Proving the ground-state spin of a seven-site cluster with 16 bonds as a site energy varies

The seven sites have one orbital each, and the 16 bonds are 1–2–…–7, 1–4, 1–6, 1–7, 2–4, 2–6, 2–7, 3–7, 4–6, 4–7 and 5–7. The Hamiltonian is H = −t Σ hᵢⱼ + U Σ nᵢ↑nᵢ↓, where hᵢⱼ = Σσ (c†ᵢσ cⱼσ + h.c.) hops along a bond. Here t = −1 and U = 4, so energies are in units of |t|.

Let H(λ) be this Hamiltonian with the energy of site 1 lowered by λ. E(S) is the finite model's lowest energy with five electrons and total spin S. Which spin is lowest at each point of 1.5 ≤ λ ≤ 6?

Lower bounds are rounded down, intervals where the spin is proved are rounded inwards, and those that contain a crossing outwards. Percentages come from the printed intervals.

Values on a grid prove nothing in between, but each E is a minimum of functions linear in λ, and so is concave. It therefore lies above the chord through any two lower bounds, between their points, and below the straight line ⟨H(λ)⟩ of any one trial state, whose slope is that state's occupation of the shifted sites, with a minus sign. The lower bounds below come from verified Cholesky factorizations (the numbers of multiplets are 490 for S = 1/2 and 224 for S = 3/2; 0.6 s in all), and the lines from the lowest state at each point, rounded upwards.

λ | E(1/2) ≥ | line above E(1/2) | E(3/2) ≥ | line above E(3/2) | other spins ≥
1.5 | −7.6011 | −6.2489 − 0.9013λ | −7.4950 | −6.0977 − 0.9314λ | −6.7582
2.5 | −8.5578 | −6.0293 − 1.0113λ | −8.5057 | −5.7702 − 1.0941λ | −7.6882
3 | −9.0784 | −5.8594 − 1.0729λ | −9.0765 | −5.5025 − 1.1912λ | −8.1595
3.5 | −9.6332 | −5.6097 − 1.1495λ | −9.6994 | −5.1405 − 1.3025λ | −8.6340
4 | −10.3387 | −4.3018 − 1.5092λ | −10.3802 | −4.6971 − 1.4207λ | −9.1113
4.5 | −11.1181 | −3.8937 − 1.6054λ | −11.1191 | −4.2226 − 1.5325λ | −9.5909
5 | −11.9409 | −3.5288 − 1.6824λ | −11.9098 | −3.7755 − 1.6268λ | −10.0726
6 | −13.6800 | −2.962 − 1.7863λ | −13.6074 | −3.0689 − 1.7564λ | −11.0410

The lines above E(1/2) from λ = 5 and 6 meet at λ ≈ 5.45525, at a height of −12.7067. The nearest rival chord, under E(3/2), is at −12.6826 there and clears both ends too, so S = 1/2 on that whole interval. Between λ = 3 and 3.5, the chord under E(3/2) minus the line −5.8594 − 1.0729λ above E(1/2) goes from 0.0016 to −0.08485, which gives S = 1/2 from 3 up to 3.009. Between λ = 3.5 and 3, the chord under E(1/2) minus the line −5.1405 − 1.3025λ above E(3/2) goes from 0.06605 to −0.0304, which gives S = 3/2 from 3.5 down to 3.158. The points were chosen one at a time, each near the middle of a long stretch that was still open. Using every interval's chords and the lines from its two ends, they decide this much:

point added | proved | share of the range left open
1.5 and 6 | S = 1/2 on (1.5, 1.73) and (5.84, 6) | 91%
4 | S = 1/2 on (1.5, 1.91) and (5.59, 6); S = 3/2 on (3.88, 4.16) | 76%
3 | S = 1/2 on (1.5, 2.19), (2.92, 3) and (5.59, 6); S = 3/2 on (3.75, 4.16) | 65%
5 | S = 1/2 on (1.5, 2.19), (2.92, 3) and (4.8, 6); S = 3/2 on (3.75, 4.22) | 46%
3.5 | S = 1/2 on (1.5, 2.19), (2.92, 3) and (4.8, 6); S = 3/2 on (3.03, 4.22) | 30%
2.5 | S = 1/2 on (1.5, 3) and (4.8, 6); S = 3/2 on (3.03, 4.22) | 14%
4.5 | S = 1/2 on (1.5, 3.009) and (4.546, 6); S = 3/2 on (3.029, 4.506) | 1.3%

The doublet and the quartet cross somewhere in 3.009 ≤ λ ≤ 3.029. At λ = 3 their lines' slopes are −1.0729 and −1.1912, so raising λ favours the quartet. The quartet and the doublet cross somewhere in 4.506 ≤ λ ≤ 4.546. At λ = 4.5 their lines' slopes are −1.5325 and −1.6054, so raising λ favours the doublet.